Contact forces on a line: energy bounds for ABCD with masses 1 : 6 : 4 : 1

Particles on a continuous line, at zero total momentum, have H = Σpᵢ²/2mᵢ − Σgᵢⱼ δ(xᵢ − xⱼ), with ħ = 1, masses m_A = 1, m_B = 6, m_C = 4 and m_D = 1, and couplings g_AB = 1, g_AC = 4, g_AD = 4, g_BC = 3, g_BD = 0 and g_CD = 2. Bound the bottom E of the spectrum of ABCD, and test its stability.

Bounds given as decimals are rounded outwards (lower ones down, upper ones up), and decimal values of ε down. Percentages come from the printed numbers.

Pairs. If the kinetic energy is shared out as Σaᵢⱼpᵢⱼ², with pᵢⱼ conjugate to xᵢ − xⱼ, each attractive pair contributes at least −g²/4a. With μ the reduced mass, the naive a = 1/(6μ) drops the pairs' overall motion, and Hall and Post's a = (mᵢ + mⱼ)/(2μΣm) does not. Their optimized version also mixes spectators' momenta into each pᵢⱼ (particles are numbered alphabetically). Percentages are gaps to the best upper bound, relative to its size.
The attractive pairs AB, AC, AD, BC and CD get a = (7/36, 5/24, 1/3, 5/72, 5/24) and E ≥ −9/7 − 96/5 − 12 − 162/5 − 24/5 = −2439/35 (132%), or a = (49/144, 25/96, 1/6, 25/144, 25/96) and E ≥ −36/49 − 384/25 − 24 − 324/25 − 96/25 ≥ −56.90 (89%). With p₁₂ = (p₁ − p₂)/2 − (49/160)p₃ − (19/160)p₄, p₁₃ = (p₁ − p₃)/2 − (9/25)p₂ − (23/150)p₄, p₁₄ = (p₁ − p₄)/2 + (43/284)p₂ + (11/71)p₃, p₂₃ = (p₂ − p₃)/2 − (5/52)p₁ − (1/13)p₄ and p₃₄ = (p₃ − p₄)/2 + (67/238)p₁ + (97/238)p₂, the shares can be a = (0.1172, 0.4325, 0.6014, 0.1930, 0.2748), rounded down, and E ≥ −33.33 (11%).

Orderings. Cut space into the orderings of the particles, and split each contact's g into shares y and y′ for the two orderings that meet there. In one ordering, give the particles numbers u that step up by y from left to right. Completing the squares |∂ᵢΨ + 2mᵢuᵢΨ|², with Σmu shifted to 0, absorbs those shares and leaves the energy ε = −2[Σmu² − (Σmu)²/Σm], so E ≥ min ε. One choice is y = g/2. Another is Barta's, 2mᵢuᵢ = −∂ᵢ ln ψ for ψ = exp(−Σκᵢⱼ|xᵢ − xⱼ|) with κ = μg, and then ε is ψ's local energy. Mirror images are counted together.
Here κ = 6/7 (AB), 16/5 (AC), 2 (AD), 36/5 (BC), 0 (BD) and 8/5 (CD).
ordering | ε for y = g/2 | 2mu from ψ | its ε
ABCD | −61/3 | −212/35, −222/35, 44/5, 18/5 | −265/7
ABDC | −155/24 | −212/35, −222/35, 2/5, 12 | −39.78
ACBD | −659/24 | −212/35, −28/5, 282/35, 18/5 | −34.16
ACDB | −107/6 | −212/35, −28/5, 18/5, 282/35 | −34.16
ADBC | −70/3 | −212/35, 2/5, −222/35, 12 | −39.78
ADCB | −257/6 | −212/35, 2/5, −12/5, 282/35 | −24.56
BACD | −127/3 | −282/35, −152/35, 44/5, 18/5 | −31
BADC | −377/6 | −282/35, −152/35, 2/5, 12 | −823/25
BCAD | −131/2 | −282/35, 12/5, 72/35, 18/5 | −14.73
BDAC | −82 | −282/35, −18/5, −12/35, 12 | −29.95
CABD | −257/8 | −12, 12/35, 282/35, 18/5 | −29.95
CBAD | −59/2 | −12, 222/35, 72/35, 18/5 | −29.95
Halving is limited by BDAC, where u = (0, 0, 2, 4) and E ≥ −2[68 − 18²/12] = −82 (173%). Barta's choice is limited by ABDC, and gives E ≥ −39.78 (32%).

Best shares. Maximizing min ε, with y + y′ ≥ g at each contact, is a convex problem, whose solution is rounded here. The last column compares its multipliers with the orderings' probabilities in the best one-term trial state, each rounded so that they add up to 1.
ordering | y | ε | probability
ABCD | 1.9, 1.59, 0.7 | −30.34 | 0.142 / 0.128
ABDC | 2.14, 0.5, 1.3 | −30.43 | 0.046 / 0.043
ACBD | 2.06, 1.41, 0.9 | −30.38 | 0.145 / 0.128
ACDB | 2.33, 2.17, −0.9 | −30.36 | 0.059 / 0.056
ADBC | 2.81, −0.5, 1.72 | −30.56 | 0.094 / 0.079
ADCB | 2.91, −0.17, 1.28 | −30.39 | 0.094 / 0.104
BACD | −0.9, 2.73, 1.04 | −30.51 | 0.075 / 0.081
BADC | −1.14, 2.35, 0.96 | −30.44 | 0.027 / 0.027
BCAD | 1.24, 1.27, 1.09 | −30.40 | 0.112 / 0.151
BDAC | −1.13, 1.65, 1.67 | −30.40 | 0.029 / 0.027
CABD | 1.94, 0.24, 1.13 | −30.48 | 0.067 / 0.062
CBAD | 1.76, 0.76, 1.19 | −30.42 | 0.110 / 0.114
So E ≥ −30.56, and with six decimals in y, E ≥ −30.42 (1.2%, 0.09 s).

Upper bounds. The state exp(−Σ c × gap between neighbours) is continuous if each rate c depends only on the two groups that the gap separates, and an ordering then has weight Π1/c, as does its mirror image.
Barta's ψ has c = 212/35 (A|BCD), 282/35 (B|ACD), 12 (C|ABD), 18/5 (D|ABC), 62/5 (AB|CD), 408/35 (AC|BD) and 198/35 (AD|BC), and the weighted mean of its unrounded ε gives E ≤ −29.37. Rates (5.8, 9.1, 12, 4, 12, 12, 6.5) give −29.81, and a sum of six such terms gives −30.06 (5.8 s).

Result. The same method bounds the fragments, whose energies are the break-up thresholds. For the whole cluster, −30.42 ≤ E ≤ −30.06. The thresholds obey E(ABC) ≥ −20.36, E(ACD) ≥ −15.75, E(BC) + E(AD) ≥ −14.80 and E(BCD) ≥ −12.59, and the rest are no lower than the last, so ABCD is stable by at least 9.7.